A spin glass with local fields on the honeycomb lattice, repeating every 32 sites

The infinite honeycomb lattice consists of the integer points (x, y) with x − y not divisible by 3, with metric R² = x² + xy + y². Spins σ = ±1 have H = −Σ J σσ′ − Σ η σ, with bonds on the pairs at R² = 1. The couplings have periods (4,4) and (−4,8). A cell's sites are a (1,0), b (0,1), c (2,1), d (0,2), e (1,2), f (3,2), g (−1,3), h (1,3), i (2,3), j (4,3), k (−1,4), l (0,4), m (2,4), n (3,4), o (−2,5), p (0,5), q (1,5), r (3,5), s (−2,6), t (−1,6), u (1,6), v (2,6), w (−3,7), x (−1,7), y (0,7), z (2,7), A (−2,8), B (0,8), C (1,8), D (−1,9), F (1,9), G (0,10). Two letters name a bond, which may cross into the next cell. Unless listed, J = 1 and η = 0.

Sample 1: J = −1 on cD, nr; η = −1 on d, i, r, t, u; η = −2 on q; η = 2 on o, p.
Sample 2: J = −1 on bd, cD, dg, hi, mn, os, pt, qu, yB, BD; η = −1 on m; η = 1 on l, o, u; η = −2 on j, n, q; η = 2 on b, p, r, s, z.
Sample 3: J = −1 on fG, lp, pq, sw, tx, BD, FG; η = −1 on l, o, u, x; η = 1 on m, y, z; η = −2 on c, h, j, p, t, A; η = 2 on e, r, C, D.
Sample 4: J = −1 on ab, lp, st, vz; η = −1 on n, r, y; η = 1 on s, A; η = −2 on d; η = 2 on h, l.

Bound each sample's ground-state energy per cell, E₀, over all configurations of the infinite lattice.

Per cell, E = −S + 2W, where S is the sum of the strengths |J| and |η|, and W is that sum over the broken (positive) terms. A loop with a negative product of J, or a path [a…b] with a negative product of J and its two end fields, must break one of these terms. If such loops and paths are weighted so that those through each term add to at most its strength, their total weight is at most W. Those tried here repeat no letter, paths have at most 6 terms, and loops must close in the infinite lattice.

Sample 1 has S = 59. Its shortest candidates have 3 terms ([pq], [pt]), and the best weights give W ≥ 2. Breaking pq, pt in every cell would pay for these, but gives [ost] no break. Allowing up to 4, 5, 6 terms (4, 9, 23 candidates) gives 2, 5, 6.
The certificate puts weight 1 on [pt], [pq], [dgko], [qmnr], cAxyBD, [ifGFo]. So E₀ ≥ −59 + 2·6 = −47.
Setting σ = −1 on the whole cell breaks cD, nr, o, p (a single letter is a field), so W = 6 and E₀ = −47. The shortest loops and paths proved 33% of W.

Sample 2 has S = 68. Its shortest candidates have 3 terms ([mn], [nr], [os], [pq]), and the best weights give W ≥ 4. Breaking mn, nr, os, pq in every cell would pay for these, but gives [jws] no break. Allowing up to 4, 5, 6 terms (13, 25, 54 candidates) gives 5, 7, 9.
The certificate puts weight 1 on [mn], [nr], [os], [pq], [pts], [bawj], cAxyBD, [bdehl], [jGFCz]. So E₀ ≥ −68 + 2·9 = −50.
Setting σ = −1 only on d, f, i, j, m, n, q, D, G breaks de, jw, mn, nr, os, pq, pt, yB, FG, so W = 9 and E₀ = −50. The shortest loops and paths proved 44% of W.

Sample 3 has S = 75. Its shortest candidates have 3 terms ([cD], [ce], [eh], [lp], [tx], [uy], [xy]), and the best weights give W ≥ 6. Breaking ce, cD, eh, lp, tx, y in every cell would pay for these, but gives [him] no break. Allowing up to 4, 5 terms (25, 50 candidates) gives 11, 13.
The certificate puts weight 1 on [ce], [cD], [eh], [lp], [xy], [him], [jnr], [oFC], [pqu], [txA], [CBD], [jwst], [rbaA]. So E₀ ≥ −75 + 2·13 = −49.
Setting σ = −1 only on a, c, j, p, t, w, A, G breaks ab, ce, cD, jn, st, xA, BD, h, l, o, u, x, so W = 13 and E₀ = −49. The shortest loops and paths proved 46% of W.

Sample 4 has S = 59. Its shortest candidates have 4 terms ([deh], [yxA]), and the best weights give W ≥ 2. Breaking de, xy in every cell would pay for these, but gives [dgkl] no break. Allowing up to 5, 6 terms (8, 24 candidates) gives 4, 6.
The certificate puts weight 1 on [deh], [yxA], [dgkl], [njws], himqpl, uvzCBy. So E₀ ≥ −59 + 2·6 = −47.
Setting σ = −1 only on b, d, m, n, p, q, r, t, u, v, x, y breaks de, dg, im, jn, xA, yB, so W = 6 and E₀ = −47. The shortest loops and paths proved 33% of W.

All this took 0.2 s, with the cell's loops and paths already listed.